A sum of squares for the XXZ model on a star with three arms

Each site has a spin ½ with Pauli matrices X, Y, Z, and a string is a product of these. Enclose the lowest eigenvalue E₀ of
  (a) H = −3X₁X₂ − 3Y₁Y₂ − 3X₁X₃ − 3Y₁Y₃ − 3X₁X₄ − 3Y₁Y₄ − Z₁Z₂ − Z₁Z₃ − Z₁Z₄
  (b) H = X₁X₂ + Y₁Y₂ + X₁X₃ + Y₁Y₃ + X₁X₄ + Y₁Y₄ + Z₁Z₂ + Z₁Z₃ + Z₁Z₄

Bounds are rounded outwards (lower ones down, upper ones up). Percentages come from the rounded numbers as printed.

(a) Giving each term its own lowest eigenvalue, E₀ ≥ −21. The aim is to write the energy as a constant plus squares A†A, whose means cannot be negative. H is unchanged by the site permutations (2 3 4) and (2 3). Average the ground state over the group that these generate, and write ≃ between operators that then have equal means. Then H ≃ −9X₁X₂ − 9Y₁Y₂ − 3Z₁Z₂. In A†A, two strings with real coefficients leave a cross term only if they commute, and a relative factor i reverses that. Take
  A₁ = 3X₁X₂ − Y₁Y₂ − 2iZ₁X₂Y₄ − 2X₂X₃
    A₁†A₁ = 18 + 6Z₁Z₂ − 12Y₁Y₄ − 12X₁X₃ ≃ 18 + 6Z₁Z₂ − 12Y₁Y₂ − 12X₁X₂
  A₂ = Z₁ − Z₃ − iY₁X₃ + iX₁Y₃
    A₂†A₂ = 4 − 4Z₁Z₃ − 4X₁X₃ − 4Y₁Y₃ ≃ 4 − 4Z₁Z₂ − 4X₁X₂ − 4Y₁Y₂
Let W = 4A₁†A₁ + 15A₂†A₂, and compare it with the energy term by term:
operator | coefficient in W | in 12H
X₁X₂ | 4·(−12) + 15·(−4) = −108 | −108
Y₁Y₂ | 4·(−12) + 15·(−4) = −108 | −108
Z₁Z₂ | 4·6 + 15·(−4) = −36 | −36
1 | 4·18 + 15·4 = 132 | 0
So 12H ≃ W − 132. As ⟨W⟩ ≥ 0, E₀ ≥ −11.

For an upper bound, start from the uniform mixture with X₁X₂ = X₁X₃ = X₁X₄ = 1. With c = cos θ and s = sin θ, U = exp(iθG/2) has U†PU = cP + i·sPG if P anticommutes with G. Apply U in turn for
  G = Y₁Z₃X₄, c₁ = 24/25, s₁ = −7/25
  G = Y₁X₂Z₄, c₂ = 12/13, s₂ = −5/13
  G = Z₁Y₂X₄, c₃ = 24/25, s₃ = −7/25
Only products of the fixed strings have nonzero means in the starting state, so ⟨X₁X₂⟩ = c₁c₂ = 288/325, ⟨Y₁Y₂⟩ = −c₁s₃ = 168/625, ⟨X₁X₃⟩ = c₂c₃ = 288/325, ⟨Y₁Y₃⟩ = −s₁c₃ = 168/625, ⟨X₁X₄⟩ = c₁c₃ = 576/625, ⟨Y₁Y₄⟩ = −s₂ = 5/13, ⟨Z₁Z₂⟩ = c₂s₃ = −84/325, ⟨Z₁Z₃⟩ = s₁c₂ = −84/325, ⟨Z₁Z₄⟩ = c₁s₂c₃ = −576/1625. This gives ⟨H⟩ = −3·(288/325) − 3·(168/625) − 3·(288/325) − 3·(168/625) − 3·(576/625) − 3·(5/13) + 84/325 + 84/325 + 576/1625 ≤ −9.9769.

Hence −11 ≤ E₀ ≤ −9.9769, a gap of 10% of the trial energy's depth below the spectrum's mean (at 0). Numerically (uncertified) E₀ ≈ −11.0000, so the upper bound has all of the slack.

(b) Term by term, E₀ ≥ −9. Average as before. Then H ≃ 3X₁X₂ + 3Y₁Y₂ + 3Z₁Z₂. Take
  A₁ = 1 − X₂X₃ − Z₂Z₃ − Y₂Y₃
    A₁² = 4 − 4X₂X₃ − 4Z₂Z₃ − 4Y₂Y₃
  A₂ = 5Y₁ + Y₂ + Y₃ + Y₄ − iZ₁X₂ + iX₁Z₂ − iZ₁X₃ + iX₁Z₃ − iZ₁X₄ + iX₁Z₄
    A₂†A₂ = 34 + 8Y₁Y₂ + 8Y₁Y₃ + 8Y₁Y₄ + 8X₁X₂ + 8Z₁Z₂ + 8X₁X₃ + 8Z₁Z₃ + 8X₁X₄ + 8Z₁Z₄ + 2Y₂Y₃ + 2Y₂Y₄ + 2Y₃Y₄ + 2X₂X₃ + 2X₂X₄ + 2Z₂Z₃ + 2Z₂Z₄ + 2X₃X₄ + 2Z₃Z₄ ≃ 34 + 24Y₁Y₂ + 24X₁X₂ + 24Z₁Z₂ + 6Y₂Y₃ + 6X₂X₃ + 6Z₂Z₃
Let W = 3A₁² + 2A₂†A₂:
operator | in W | in 16H
X₁X₂ | 2·24 = 48 | 48
Y₁Y₂ | 2·24 = 48 | 48
Z₁Z₂ | 2·24 = 48 | 48
X₂X₃ | 3·(−4) + 2·6 = 0 | 0
Z₂Z₃ | 3·(−4) + 2·6 = 0 | 0
Y₂Y₃ | 3·(−4) + 2·6 = 0 | 0
1 | 3·4 + 2·34 = 80 | 0
So 16H ≃ W − 80. Thus E₀ ≥ −5.

For an upper bound, start from the uniform mixture with Z₁Z₂ = Z₁Z₃ = Z₁Z₄ = −1. Apply U in turn for
  G = Y₁X₂Z₄, c₁ = 21/29, s₁ = −20/29
  G = Y₁Z₃X₄, c₂ = 4/5, s₂ = −3/5
  G = X₁Y₃Z₄, c₃ = 15/17, s₃ = 8/17
  G = Y₁X₂Z₃, c₄ = 40/41, s₄ = 9/41
Then ⟨X₁X₂⟩ = s₁c₂c₄ + c₁c₂s₄ = −2444/5945, ⟨Y₁Y₂⟩ = s₁c₃c₄ + c₁c₃s₄ = −9165/20213, ⟨X₁X₃⟩ = −c₂s₃ = −32/85, ⟨Y₁Y₃⟩ = −c₁s₃c₄ + s₁s₃s₄ = −480/1189, ⟨X₁X₄⟩ = c₁s₂c₃c₄ − s₁s₂c₃s₄ = −540/1189, ⟨Y₁Y₄⟩ = s₂ = −3/5, ⟨Z₁Z₂⟩ = −c₂c₃ = −12/17, ⟨Z₁Z₃⟩ = −c₁c₂c₄ + s₁c₂s₄ = −816/1189, ⟨Z₁Z₄⟩ = −c₁c₃c₄ + s₁c₃s₄ = −900/1189. This gives ⟨H⟩ = −2444/5945 − 9165/20213 − 32/85 − 480/1189 − 540/1189 − 3/5 − 12/17 − 816/1189 − 900/1189 ≤ −4.8479.

Hence −5 ≤ E₀ ≤ −4.8479, a gap of 3.1% of the trial energy's depth below the spectrum's mean (at 0). Numerically E₀ ≈ −5.0000, so the upper bound has all of the slack.